Contact forces on a line: energy bounds for ABC with masses 4 : 1 : 4

Particles on a continuous line, at zero total momentum, have H = Σpᵢ²/2mᵢ − Σgᵢⱼ δ(xᵢ − xⱼ), with ħ = 1, masses m_A = 4, m_B = 1 and m_C = 4, and couplings g_AC = 1, g_BC = 3 and g_AB = 1, 2 or 5. Bound the bottom E of the spectrum of ABC, and test its stability.

Bounds given as decimals are rounded outwards (lower ones down, upper ones up), and decimal values of ε down. Percentages come from the printed numbers.

Pairs. If the kinetic energy is shared out as Σaᵢⱼpᵢⱼ², with pᵢⱼ conjugate to xᵢ − xⱼ, each attractive pair contributes at least −g²/4a. With μ the reduced mass, the naive a = 1/(4μ) drops the pairs' overall motion, and Hall and Post's a = (mᵢ + mⱼ)/(2μΣm) does not. Their optimized version also mixes spectators' momenta into each pᵢⱼ (particles are numbered alphabetically). Percentages are gaps to the best upper bound, relative to its size.
For g_AB = 1, the attractive pairs AB, AC and BC get a = (5/16, 1/8, 5/16) and E ≥ −4/5 − 2 − 36/5 = −10 (62%), or a = (25/72, 2/9, 25/72) and E ≥ −18/25 − 9/8 − 162/25 = −333/40 (35%). With p₁₂ = (p₁ − p₂)/2 + (3/70)p₃, p₁₃ = (p₁ − p₃)/2 − (5/22)p₂ and p₂₃ = (p₂ − p₃)/2 − (13/50)p₁, the shares can be a = (0.21676, 0.17312, 0.54824), rounded down, and E ≥ −6.702 (8.8%).
For g_AB = 2, the attractive pairs AB, AC and BC get a = (5/16, 1/8, 5/16) and E ≥ −16/5 − 2 − 36/5 = −62/5 (50%), or a = (25/72, 2/9, 25/72) and E ≥ −72/25 − 9/8 − 162/25 ≥ −10.485 (27%). With p₁₂ = (p₁ − p₂)/2 + (1/11)p₃, p₁₃ = (p₁ − p₃)/2 − (1/10)p₂ and p₂₃ = (p₂ − p₃)/2 − (7/38)p₁, the shares can be a = (0.34835, 0.14379, 0.48035), rounded down, and E ≥ −9.294 (12%).
For g_AB = 5, the attractive pairs AB, AC and BC get a = (5/16, 1/8, 5/16) and E ≥ −20 − 2 − 36/5 = −146/5 (56%), or a = (25/72, 2/9, 25/72) and E ≥ −18 − 9/8 − 162/25 ≥ −25.61 (37%). With p₁₂ = (p₁ − p₂)/2 + (1/6)p₃, p₁₃ = (p₁ − p₃)/2 + (1/6)p₂ and p₂₃ = (p₂ − p₃)/2, the shares can be a = (0.52734, 0.10546, 0.34375), rounded down, and E ≥ −20.77 (11%).

Orderings. Cut space into the orderings of the particles, and split each contact's g into shares y and y′ for the two orderings that meet there. In one ordering, give the particles numbers u that step up by y from left to right. Completing the squares |∂ᵢΨ + 2mᵢuᵢΨ|², with Σmu shifted to 0, absorbs those shares and leaves the energy ε = −2[Σmu² − (Σmu)²/Σm], so E ≥ min ε. One choice is y = g/2. Another is Barta's, 2mᵢuᵢ = −∂ᵢ ln ψ for ψ = exp(−Σκᵢⱼ|xᵢ − xⱼ|) with κ = μg, and then ε is ψ's local energy. Mirror images are counted together.
For g_AB = 1, κ = 4/5 (AB), 2 (AC) and 12/5 (BC).
ordering | ε for y = g/2 | 2mu from ψ | its ε
ABC | −148/9 | −14/5, −8/5, 22/5 | −117/25
ACB | −58/9 | −14/5, −2/5, 16/5 | −153/25
BAC | −2 | −16/5, −6/5, 22/5 | −193/25
Halving is limited by ABC, where u = (0, 1/2, 2) and E ≥ −2[65/4 − (17/2)²/9] = −148/9 (167%). Barta's choice is limited by BAC, and gives E ≥ −193/25 (25%).
For g_AB = 2, κ = 8/5 (AB), 2 (AC) and 12/5 (BC).
ordering | ε for y = g/2 | 2mu from ψ | its ε
ABC | −226/9 | −18/5, −4/5, 22/5 | −109/25
ACB | −58/9 | −18/5, −2/5, 4 | −241/25
BAC | −34/9 | −4, −2/5, 22/5 | −261/25
Halving is limited by ABC, where u = (0, 1, 5/2) and E ≥ −2[26 − 11²/9] = −226/9 (203%). Barta's choice is limited by BAC, and gives E ≥ −261/25 (26%).
For g_AB = 5, κ = 4 (AB), 2 (AC) and 12/5 (BC).
ordering | ε for y = g/2 | 2mu from ψ | its ε
ABC | −580/9 | −6, 8/5, 22/5 | −41/5
ACB | −58/9 | −6, −2/5, 32/5 | −25
BAC | −130/9 | −32/5, 2, 22/5 | −117/5
Halving is limited by ABC, where u = (0, 5/2, 4) and E ≥ −2[281/4 − (37/2)²/9] = −580/9 (244%). Barta's choice is limited by ACB, and gives E ≥ −25 (34%).

Best shares. Maximizing min ε, with y + y′ ≥ g at each contact, is a convex problem, whose solution is rounded here. The last column compares its multipliers with the orderings' probabilities in the best one-term trial state, each rounded so that they add up to 1. For g_AB = 1:
ordering | y | ε | probability
ABC | −0.3, 1.406 | −6.187 | 0.255 / 0.287
ACB | 0.374, 1.594 | −6.199 | 0.418 / 0.426
BAC | 1.3, 0.626 | −6.193 | 0.327 / 0.287
So E ≥ −6.199, and with six decimals in y, E ≥ −6.194 (0.58%, 0.05 s).
For g_AB = 2:
ordering | y | ε | probability
ABC | 0.27, 1.15 | −8.410 | 0.242 / 0.294
ACB | 0.44, 1.85 | −8.392 | 0.399 / 0.381
BAC | 1.73, 0.56 | −8.437 | 0.359 / 0.325
So E ≥ −8.437, and with six decimals in y, E ≥ −8.413 (1.6%, 0.01 s).
For g_AB = 5:
ordering | y | ε | probability
ABC | 1.96, 0.15 | −19.27 | 0.252 / 0.324
ACB | 0.61, 2.85 | −19.19 | 0.343 / 0.297
BAC | 3.04, 0.39 | −19.22 | 0.405 / 0.379
So E ≥ −19.27, and with six decimals in y, E ≥ −19.22 (2.7%, 0.01 s).

Upper bounds. The state exp(−Σ c × gap between neighbours) is continuous if each rate c depends only on the two groups that the gap separates, and an ordering then has weight Π1/c, as does its mirror image.
For g_AB = 1, ψ has c = 14/5 (A|BC), 16/5 (B|AC) and 22/5 (C|AB), and the weighted mean of its ε gives E ≤ −397/65. Rates (3.1, 3.1, 4.6) give −6.138, and a sum of six such terms gives −6.158 (0.6 s).
For g_AB = 2, ψ has c = 18/5 (A|BC), 4 (B|AC) and 22/5 (C|AB), and the weighted mean of its ε gives E ≤ −203/25. Rates (4.1, 3.7, 4.8) give −8.232, and a sum of six such terms gives −8.284 (0.5 s).
For g_AB = 5, ψ has c = 6 (A|BC), 32/5 (B|AC) and 22/5 (C|AB), and the weighted mean of its ε gives E ≤ −631/35. Rates (6.9, 5.9, 5.4) give −18.53, and a sum of six such terms gives −18.72 (1.1 s).

Result. The same method bounds the fragments, whose energies are the break-up thresholds. For g_AB = 1, −6.194 ≤ E ≤ −6.158. The thresholds obey E(BC) ≥ −18/5, E(AC) ≥ −1 and E(AB) ≥ −2/5, so ABC is stable by at least 2.5. For g_AB = 2, −8.413 ≤ E ≤ −8.284. The thresholds obey E(BC) ≥ −18/5, E(AB) ≥ −8/5 and E(AC) ≥ −1, so ABC is stable by at least 4.6. For g_AB = 5, −19.22 ≤ E ≤ −18.72. The thresholds obey E(AB) ≥ −10, E(BC) ≥ −18/5 and E(AC) ≥ −1, so ABC is stable by at least 8.7.